Three qubits on a triangle with XY exchange, and one mode with transverse coupling

With Pauli matrices X, Y, Z and an untruncated oscillator a, in units of a's quantum,
H = 0.5(Z₁ + Z₂ + Z₃) + 0.25(X₁X₂ + Y₁Y₂ + X₁X₃ + Y₁Y₃ + X₂X₃ + Y₂Y₃) + a†a + 0.6X₂(a + a†).
Bound the ground energy E from below, by sums of squares and by constraints on the ground state's moments.

Bounds are rounded outwards (lower ones down, upper ones up). Gaps and percentages come from the printed numbers, unless stated otherwise.

H is real and commutes with Z₁Z₂Z₃(−1)^(a†a) and the relabelling (3 → 1, 1 → 3). A Ritz state with up to 8 quanta gives E ≤ −1.71990632, which is S ≈ 0.220 below the uncoupled level at −1.500. Dropping the square A†A with A = 0.6X₂ + a leaves −0.36 + 0.5(Z₁ + Z₂ + Z₃) + 0.25(X₁X₂ + Y₁Y₂ + X₁X₃ + Y₁Y₃ + X₂X₃ + Y₂Y₃), so E ≥ −1.8600, a gap of 0.64 S.

Any other squares A†A may be dropped too, if what remains acts on the qubits alone. Letting A combine a, a† and qubit operators of the same symmetry gives −1.7373, closing 88% of that gap. Further terms in A, the best pair first, with the runners-up in brackets:
Z₁Z₂Z₃a and Z₁Z₂Z₃a†: −1.7219, 99% closed (in their place, the pair with Z₂a would reach about −1.7221 and that with Z₁Z₃a −1.7364).

Pruned and rounded, such a certificate is H = R + Σ Qᵢⱼvᵢ†vⱼ, with Q positive semidefinite and given by its lower triangle:
v = (X₂, X₁Z₂ + Z₂X₃, i(Y₁Z₂ + Z₂Y₃), Z₁X₂Z₃, iZ₁Y₂Z₃, a, a†, Z₁Z₂Z₃a, Z₁Z₂Z₃a†),
Q = [0.271; 0.003, 0.096; 0.032, −0.097, 0.107; −0.007, −0.075, 0.076, 0.139; −0.089, 0.091, −0.1, −0.168, 0.268; 0.422, 0.023, 0.027, −0.047, −0.109, 0.681; 0.016, −0.023, 0.027, 0.047, −0.058, 0.009, 0.021; 0.036, 0.009, 0.012, −0.038, 0.115, 0.017, 0.009, 0.28; −0.015, 0.009, −0.012, −0.038, 0.047, −0.009, −0.017, −0.009, 0.018].
Expanding reproduces H's terms with oscillators, for example:
X₂a: 0.422 + 0.016 + 0.115 + 0.047 = 0.6
a†a: 0.681 + 0.021 + 0.28 + 0.018 = 1
iY₂a: 0.038 − 0.038 = 0
X₁Z₂a: 0.023 − 0.023 = 0
iY₁Z₂a: −0.027 + 0.027 = 0
X₁Z₃a: 0.012 − 0.012 = 0
iY₁Z₃a: −0.009 + 0.009 = 0
Z₁X₂Z₃a: −0.047 + 0.047 = 0
iZ₁Y₂Z₃a: −0.036 − 0.015 + 0.109 − 0.058 = 0
a²: 0.009 − 0.009 = 0
What remains is R = −1.123 + 0.306(Z₁ + Z₃) + 0.164Z₂ + 0.25(X₁X₂ + X₂X₃) + 0.186(Y₁Y₂ + Y₂Y₃) + 0.058X₁X₃ + 0.036Y₁Y₃ + 0.014Z₁Z₃ + 0.2(X₁X₂Z₃ + Z₁X₂X₃) + 0.15(Y₁Y₂Z₃ + Z₁Y₂Y₃) − 0.144Z₁Z₂Z₃, whose lowest eigenvalue gives E ≥ −1.743. This short version closes 84% of the first gap.

Allowing every A that is linear in the oscillator is the same as minimizing ⟨H⟩ over moments of degree 2 with all ⟨A†A⟩ ≥ 0, and gives −1.72058. An eigenstate also has ⟨[H, O]⟩ = 0, which that optimum violates. Of the most violated cases, these four gain most, with shares from unrounded bounds:
[H, iY₁X₂a†a] = 0.6i(Y₁a − Y₁a†) − 0.5(Z₁a†a − Z₂a†a) + X₁X₂a†a − Y₁Y₂a†a + 0.5(Y₁Z₂Y₃a†a − Z₁X₂X₃a†a) has the mean 0.031. Imposed alone, it closes 72% of what is left.
[H, iY₁X₂Z₃a†a] = 0.6i(Y₁Z₃a − Y₁Z₃a†) + 0.5(Y₁Y₃a†a − Z₁Z₃a†a − X₂X₃a†a + Z₂Z₃a†a) + X₁X₂Z₃a†a − Y₁Y₂Z₃a†a has the mean −0.032. Imposed alone, it closes 68% of what is left.
[H, X₁X₂a²] = −1.2X₁a − 2X₁X₂a² + i(X₁Y₂a² + Y₁X₂a²) − 0.5i(X₁Z₂Y₃a² + Z₁X₂Y₃a²) has the mean −0.065. Imposed alone, it closes 62% of what is left.
[H, X₁X₂Z₃a²] = −1.2X₁Z₃a − 0.5i(X₁Y₃a² + X₂Y₃a²) − 2X₁X₂Z₃a² + i(X₁Y₂Z₃a² + Y₁X₂Z₃a²) has the mean 0.064. Imposed alone, it closes 62% of what is left.
A ground state has ⟨O†[H, O]⟩ ≥ 0 as well, since O cannot lower its energy. One case limits the fourth moment:
O = a²: ⟨1.2X₂a†²a + 2a†²a²⟩ ≤ 0.

In the table O runs over the products whose commutator fits the degree, and ⟨Oᵢ†[H, Oⱼ]⟩ is a positive matrix. A row keeps the bound from a subset of its constraints if that came out higher.
constraints | moments | lower bound | gap/S | time
degree 2: squares | 67 | −1.72058 | 0.0031 | 20 ms
and [H, O] | 67 | −1.71990634* | 9.1e-8 | 30 ms
and O†[H, O] | 67 | −1.71990634* | 9.1e-8 | 0.4 s
degree 4: squares alone | 161 | −1.72058 | 0.0031 | 0.1 s
and O†[H, O] for O = a² | 161 | −1.7199113 | 2.3e-5 | 0.1 s
and [H, O] | 161 | −1.71990633* | 4.5e-8 | 0.1 s
and O†[H, O] | 161 | −1.71990633* | 4.5e-8 | 4 s
*Proved, but the solver was too inaccurate to tell whether these constraints give more.
Squares of degree 4 alone gain nothing, as their quartic terms cannot cancel. The solver's residuals are bounded with the ground state's ‖aᵏψ‖ ≤ 0.6ᵏ, which follows from taking those powers for O. Maximizing ⟨H⟩ under the last row's constraints gives E ≤ −1.7199045 with no trial state.

With ⟨H⟩ held below the Ritz bound, the sixth row encloses these moments of the equal mixture of ground states:
moment | first row's optimum (uncertified) | proved
⟨Z₁⟩ | −0.990 | [−0.9887, −0.9886]
⟨Z₂⟩ | −0.766 | [−0.7659, −0.7658]
⟨X₁X₂⟩ | −0.084 | [−0.0851, −0.0850]
⟨Y₁Y₂⟩ | −0.008 | [−0.0126, −0.0125]
⟨X₁X₃⟩ | 0.028 | [0.0289, 0.0290]
⟨Y₁Y₃⟩ | −0.009 | [−0.0068, −0.0067]
⟨X₂a⟩ | −0.407 | [−0.4010, −0.4009]
⟨a²⟩ | 0.244 | [0.2405, 0.2406]
⟨a†a⟩ | 0.182 | [0.1760, 0.1761]